Covering a molecule with small reduced density matrices: two C–H σ bonds and one C–O π bond of the cation CCC=[OH+]

The cation C₃H₇O⁺ (SMILES CCC=[OH+], with its heavy atoms numbered from the left). Bond lengths in Å: C3–O 1.25; C2–H8, C2–H9 1.10. We keep 6 electrons in 6 localized RHF/6-31G orbitals, and freeze the other 26. Filled in the mean field: 1 = σ(C2–H8), 2 = σ(C2–H9), 3 = π(C3–O). Empty: 4 = π*(C3–O), 5 = σ*(C2–H8), 6 = σ*(C2–H9).

H = Σ h_pq E_pq + ½ Σ (pq|rs)(E_pq E_rs − δ_qr E_ps), where E_pq = a_p†a_q + b_p†b_q, and a and b annihilate up and down electrons. Our bounds are for this finite model, defined by these rounded integrals, with h_pq = h_qp, (pq|rs) = (qp|rs) = (rs|pq) and all others zero. Repulsion integrals under 15 were replaced by their mean field. All energies are in millihartree.
h11 = −2787, h22 = −2787, h33 = −2343, h44 = −2025, h55 = −1912, h66 = −1912, h12 = −152, h13 = −11, h14 = 43, h15 = −215, h16 = −64, h23 = 11, h24 = −43, h25 = −64, h26 = −215, h34 = −31, h35 = 17, h36 = −17, h45 = −48, h46 = 48, h56 = 18
(11|11) = 660, (11|22) = 419, (11|33) = 206, (11|44) = 291, (11|55) = 622, (11|66) = 416, (22|22) = 660, (22|33) = 206, (22|44) = 291, (22|55) = 416, (22|66) = 622, (33|33) = 660, (33|44) = 461, (33|55) = 198, (33|66) = 198, (44|44) = 558, (44|55) = 275, (44|66) = 275, (55|55) = 637, (55|66) = 414, (66|66) = 637
(12|12) = 22, (14|14) = 20, (15|15) = 155, (16|16) = 19, (24|24) = 20, (25|25) = 19, (26|26) = 155, (34|34) = 112, (56|56) = 18
(11|12) = 28, (11|13) = −21, (11|14) = −62, (11|16) = 19, (11|24) = 20, (11|25) = 22, (11|26) = 94, (11|34) = 40, (11|46) = 17, (22|12) = 28, (22|14) = −20, (22|15) = 94, (22|16) = 22, (22|23) = 21, (22|24) = 62, (22|25) = 19, (22|34) = 40, (22|45) = −17, (33|14) = 29, (33|15) = 23, (33|24) = −29, (33|26) = 23, (33|34) = −131, (33|35) = −17, (33|36) = 17, (44|13) = 18, (44|14) = 42, (44|15) = 39, (44|23) = −18, (44|24) = −42, (44|26) = 39, (44|34) = 43, (55|12) = 22, (55|13) = −21, (55|14) = −59, (55|15) = −23, (55|16) = 15, (55|24) = 24, (55|25) = 18, (55|26) = 96, (55|34) = 36, (55|46) = 19, (66|12) = 22, (66|14) = −24, (66|15) = 96, (66|16) = 18, (66|23) = 21, (66|24) = 59, (66|25) = 15, (66|26) = −23, (66|34) = 36, (66|45) = −19
(12|16) = 19, (12|25) = 19, (12|56) = 16, (15|26) = 42, (15|45) = −26, (16|25) = 16, (16|56) = 17, (25|56) = 17, (26|46) = 26

We want to raise a lower bound on the energy E of the lowest singlet by treating small clusters of orbitals exactly. Which clusters should they be, and how much does it matter that they agree where they overlap? The variational 2-RDM (two-electron reduced density matrix) lower bound, or bootstrap, is a semidefinite program. Its unknowns are the one- and two-body moments (expectation values), and it minimizes ⟨H⟩ under conditions that the true state meets. The moments that it finds, the minimizer, need not be those of any state. They can be taken real, and averaged over spin rotations. We start with the sum rules ⟨N⟩ = 6, ⟨E_pq N⟩ = 6⟨E_pq⟩ and ⟨S²⟩ = 0, and with ⟨O†O⟩ ≥ 0 for every O that removes two electrons (the P condition), adds two (Q) or moves one (G). At each step we try several further conditions, and keep the cheapest that gains at least three quarters as much as the best.

For orbital 1, say, α1 = a1†a1, β1 = b1†b1, α1′ = 1 − α1, n1 = E11, m1 = 2 − n1, S1 is its spin, and z1 and s1 project on zero and single occupation. A configuration lists the number of electrons in each orbital. The upper bound comes from a trial state, here the lowest singlet eigenvector, at −10618.552. Its main configurations, with their weights rounded down, are 222000 96.5%, 220200 1.2%, 022020 0.80%, 202002 0.80%, 221100 0.33%, 112011 0.13%. Numbers are computed in floating point unless they are called proved. Proved bounds are rounded outwards. Unproved energies and gains can be off by 1 in their last digit, as we round them so that they add up. Working uses the printed numbers, an expectation value given without working uses the unrounded moments, and a 0 may be a small number rounded.

Step 1. P, Q and G give −10620.767, which leaves a gap of 2.215. We show a few of the moments, rounded, in units of 10⁻⁵. We mostly pick ones that differ a lot from the trial state's, or that a test below depends on.
moment | meaning | trial state | minimizer
z2 | σ(C2–H9) empty | 861 | 987
m1m3 | holes in σ(C2–H8) times holes in π(C3–O) | 58 | 1323
m2m3 | holes in σ(C2–H9) times holes in π(C3–O) | 58 | 1323
S2·S5 | spin correlation of σ(C2–H9) and σ*(C2–H8) | 31 | 45
E51² | a pair from σ(C2–H8) to σ*(C2–H8) | −18134 | −19035
E62² | a pair from σ(C2–H9) to σ*(C2–H9) | −18134 | −19035
E12E65 | electrons from σ(C2–H9) to σ(C2–H8) and from σ*(C2–H8) to σ*(C2–H9) | −1304 | −1502
Against the trial state, the minimizer changes the terms of H that move no electrons by +3.92. Among the others, it saves most on moving a pair from σ(C2–H8) to σ*(C2–H8) (−1.40), then a pair from σ(C2–H9) to σ*(C2–H9) (−1.40), then an electron from σ(C2–H8) to π*(C3–O) (−0.51).
With K = n4 + n5 + n6 electrons excited, ⟨K(K − 1)⟩/⟨K⟩ would be 1 for double excitations alone. It is 0.99 in the trial state and 1.77 in the minimizer, whose excitations come in larger bunches.

Erdahl's T1 condition is ⟨O†O + OO†⟩ ≥ 0 for any sum O of products of three annihilators. The three-body terms cancel. T2 is like T1, but for products of a creator followed by two annihilators. The negative eigenvalues of the whole T1 matrix, over spin orbitals, add up to −5964 in those units, with most weight on products of the orbitals 135 (9%), 236 (9%), 145 (9%) and 246 (9%). Those of T2 add up to −28011, led by 4†34 (4%), 4†15 (3%), 4†26 (3%) and 3†15 (3%).

To find the numbered tests, we scan thousands of simple inequalities at the minimizer, and pick a few that it breaks, favouring short ones with a large estimated gain.

(1) This tests the amplitude for moving two electrons from σ(C2–H9) and σ*(C2–H8) to σ(C2–H8) and σ*(C2–H9) with the T2 operators u = b2†a2b5, v = b1†a2b6 and w = b2†a1b6, writing (u,v) for ⟨u†v + vu†⟩.
(u,u) = ⟨α2β2′β5 + α2′β2β5′⟩ = ⟨α2′ − α2′β2′ − α2′β5 + β2′β5⟩ = 1030 − 987 − 138 + 108 = 13
(v,v) = ⟨β1′α2β6 + β1α2′β6′⟩ = ⟨α2′ − β1′α2′ + β1′β6 − α2′β6⟩ = 1030 − 134 + 108 − 958 = 46
(w,w) = ⟨α1β2′β6 + α1′β2β6′⟩ = ⟨α1′ − α1′β2′ − α1′β6 + β2′β6⟩ = 1030 − 134 − 138 + 985 = 1743
(u,v) = ⟨−b2†b6†b5b1⟩ = 8
(u,w) = ⟨a1†b6†b5a2⟩ = −315
(v,w) = ⟨−a2†b2†b1a1⟩ = −245
For O = 4u + 2v + w, (O,O) = 16(13) + 4(46) + 1743 + 16(8) + 8(−315) + 4(−245) = −1237, which is impossible. The trial state gives 569.

(2) The spin of σ*(C2–H8) can couple to σ(C2–H9) only while that holds one electron, and S2·S5 is −¾ in a singlet and ¼ in a triplet. So S2·S5 ≤ ¼ s2.
⟨¼ s2 − S2·S5⟩ = ¼(86) − 45 = −23.5, which is impossible. The trial state gives 10.3.

We can ask that a few orbitals have a positive reduced density matrix, with only the electron numbers and spins that the other orbitals can complete. Its higher moments are new unknowns, shared with any other condition on those orbitals.
A condition's cost is its number of Lagrange multipliers: one for an equation or inequality, and r(r + 1)/2 for each spin block with r rows, which makes 2034 for P, Q and G. Its least eigenvalue is that of its matrix at the current minimizer, in the moments' units, with a row for each distinct product of operators. Its gain is the rise in the bound when we add it and solve again. A density matrix has a row for each allowed state. Higher moments are chosen to make the least eigenvalue as large as possible, even where kept conditions share them.
We rank the small sets of orbitals by an estimate of their gain, and try the leading ones and a few others. Once we have kept two sets of four orbitals, we rank only sets of three, and try a set of four only if a test points to it or it was a runner-up in the last step.
condition | cost | least eigenvalue | gain
density matrix of {2,5} | 15 | −13 | 0.018
density matrix of {1,3,4} | 105 | −15 | 0.180
density matrix of {2,3,4} | 105 | −15 | 0.180
density matrix of {2,4,6} | 105 | −13 | 0.248
density matrix of {1,2,5,6} | 860 | −4.9 | 1.337
density matrix of {2,4,5,6} | 860 | −6.3 | 0.696
We keep the density matrix of {1,2,5,6}, and the gap falls to 0.878.

T2′ extends T2 by letting each of its two squares add its own single annihilators, on any of the same orbitals, to O. Braces limit O to some orbitals. Doublet or quartet limits O to that spin. An independent density matrix keeps its higher moments to itself, which matters only if it has two or more orbitals in common with another. Three-positivity is ⟨O†O⟩ ≥ 0 for every O with terms of degree one and three, with the three-body moments as new unknowns.
How much of that density matrix was needed? Each of these follows from it, and is tried in its place.
condition | cost | least eigenvalue | gain | part of its gain
T1 on {1,2,5,6} | 220 | −116 | 0.738 | 55%
quartet T2 on {1,2,5,6} | 300 | −116 | 0.880 | 66%
density matrices of {1,2,5}, {1,2,6}, {1,5,6} and {2,5,6} | 420 | −6.2 | 0.612 | 46%
independent density matrices of {1,2,5}, {1,2,6}, {1,5,6} and {2,5,6} | 420 | – | 0.505 | 38%
T2′ on {1,2,5,6} | 2928 | −265 | 1.208 | 90%
T1 on {1,2,5,6} plus T2′ on {1,2,5,6} | 3148 | – | 1.208 | 90%
three-positivity on {1,2,5,6} | 5732 | −233 | 1.248 | 93%

Step 2. The unit is now 10⁻⁴.
moment | meaning | trial state | minimizer
m1m3 | holes in σ(C2–H8) times holes in π(C3–O) | 6 | 126
m2m3 | holes in σ(C2–H9) times holes in π(C3–O) | 6 | 126
E41 | an electron from σ(C2–H8) to π*(C3–O) | −32 | −9
E42 | an electron from σ(C2–H9) to π*(C3–O) | 32 | 9
E41m3 | an electron from σ(C2–H8) to π*(C3–O), times holes in π(C3–O) | 1 | 19
⟨K(K − 1)⟩/⟨K⟩ is 1.68, against 0.99 in the trial state.

(3) This tests the amplitude for moving an electron from σ(C2–H8) to π*(C3–O) with the T2 operators u = b1†a3a4, v = b4†a3a4 and w = b4†a1a4.
(u,u) = ⟨β1′α3α4 + β1α3′α4′⟩ = ⟨α3′ − β1′α3′ + β1′α4 − α3′α4⟩ = 151 − 32 + 35 − 149 = 5
(v,v) = ⟨α3α4β4′ + α3′α4′β4⟩ = ⟨α4 − α3′α4 + α3′β4 − α4β4⟩ = 156 − 149 + 131 − 135 = 3
(w,w) = ⟨α1α4β4′ + α1′α4′β4⟩ = ⟨α4 − α1′α4 + α1′β4 − α4β4⟩ = 156 − 35 + 35 − 135 = 21
(u,v) = ⟨b4†b1α3′ − b4†b1α4⟩ = 5 − (−4) = 9
(u,w) = ⟨−a3†b4†b1a1⟩ = −7
(v,w) = ⟨a3†a1α4 − a3†a1β4⟩ = 1 − 1 = 0
For O = 3u − 3v + w, (O,O) = 9(5) + 9(3) + 21 − 18(9) + 6(−7) − 6(0) = −111, which is impossible. The trial state gives 34.

condition | cost | least eigenvalue | gain if independent | gain
density matrix of {1,3,4} | 105 | −1.5 | – | 0.125
density matrix of {2,3,4} | 105 | −1.5 | – | 0.125
density matrix of {2,4,6} | 105 | −1.2 | 0.156 | 0.181
density matrix of {4,5,6} | 105 | −0.48 | 0.016 | 0.025
density matrix of {1,3,4,5} | 860 | −1.2 | 0.328 | 0.337
density matrix of {2,3,4,6} | 860 | −1.2 | 0.328 | 0.337
density matrix of {2,4,5,6} | 860 | −0.58 | 0.293 | 0.314
We keep the density matrix of {1,3,4,5}, and the gap falls to 0.541.

Step 3.
moment | meaning | trial state | minimizer
m2m3 | holes in σ(C2–H9) times holes in π(C3–O) | 6 | 137
n4n6 | electrons in π*(C3–O) times electrons in σ*(C2–H9) | 7 | 140
E42 | an electron from σ(C2–H9) to π*(C3–O) | 32 | 13
E62² | a pair from σ(C2–H9) to σ*(C2–H9) | −1813 | −1836
E42m3 | an electron from σ(C2–H9) to π*(C3–O), times holes in π(C3–O) | −1 | −17
⟨K(K − 1)⟩/⟨K⟩ is 1.39, against 0.99 in the trial state.

The negative eigenvalues of T1 add up to −180, led by 234 (12%), 346 (10%), 236 (9%) and 246 (8%). Those of T2 add up to −940, led by 4†34 (7%), 6†26 (6%), 2†34 (5%) and 6†34 (5%).

(4) This tests the amplitude for moving an electron from σ(C2–H9) to π*(C3–O) with the T2 operators u = b2†a3a4, v = b4†a3a4 and w = b4†a2a4.
(u,u) = ⟨β2′α3α4 + β2α3′α4′⟩ = ⟨α3′ − β2′α3′ + β2′α4 − α3′α4⟩ = 149 − 35 + 37 − 146 = 5
(v,v) = ⟨α3α4β4′ + α3′α4′β4⟩ = ⟨α4 − α3′α4 + α3′β4 − α4β4⟩ = 152 − 146 + 129 − 132 = 3
(w,w) = ⟨α2α4β4′ + α2′α4′β4⟩ = ⟨α4 − α2′α4 + α2′β4 − α4β4⟩ = 152 − 37 + 37 − 132 = 20
(u,v) = ⟨b4†b2α3′ − b4†b2α4⟩ = −5 − 4 = −9
(u,w) = ⟨−a3†b4†b2a2⟩ = −7
(v,w) = ⟨a3†a2α4 − a3†a2β4⟩ = −1 − 0 = −1
For O = 3u + 3v + w, (O,O) = 9(5) + 9(3) + 20 + 18(−9) + 6(−7) + 6(−1) = −118, which is impossible. The trial state gives 34.

condition | cost | least eigenvalue | gain if independent | gain
density matrix of {1,2,4} | 105 | 0.02 | 0.000 | 0.001
density matrix of {2,3,4} | 105 | −1.7 | 0.147 | 0.150
density matrix of {2,4,6} | 105 | −1.4 | 0.196 | 0.223
density matrix of {3,4,6} | 105 | −2.3 | 0.163 | 0.167
density matrix of {2,3,4,6} | 860 | −1.4 | 0.351 | 0.361
The last addition has raised the gain of the density matrix of {2,3,4} from 0.125 to 0.150. We keep the density matrix of {2,3,4,6}, and the gap falls to 0.180.

In one more step we solve with 4 conditions, but the one that we would keep narrows the gap by only 3%. We stop without it.

These three additions cost 2580. Leaving out each addition in turn would lose 1.149, 0.361 and 0.361. For comparison, P, Q and G would leave 0.748 with the density matrices of all triples at a cost of 2100, or 0.232 with all of T1 at a cost of 2695, or 0.015 with all of T2′ at a cost of 30201.

For the conditions that we kept, the Lagrange multipliers write H as a constant plus terms with nonnegative expectation values (a sum-of-squares certificate, too long to print). Rounding them and the trial state, checking in exact arithmetic and rounding the result outwards proves −10618.733 ≤ E ≤ −10618.552.
Evaluating the certificate in the trial state shows where the remaining gap is, rounded so as to add up: 0.011 in P, 0.027 in Q, 0.075 in G, 0.015 in the density matrix of {1,2,5,6}, 0.026 in the density matrix of {1,3,4,5} and 0.026 in the density matrix of {2,3,4,6}.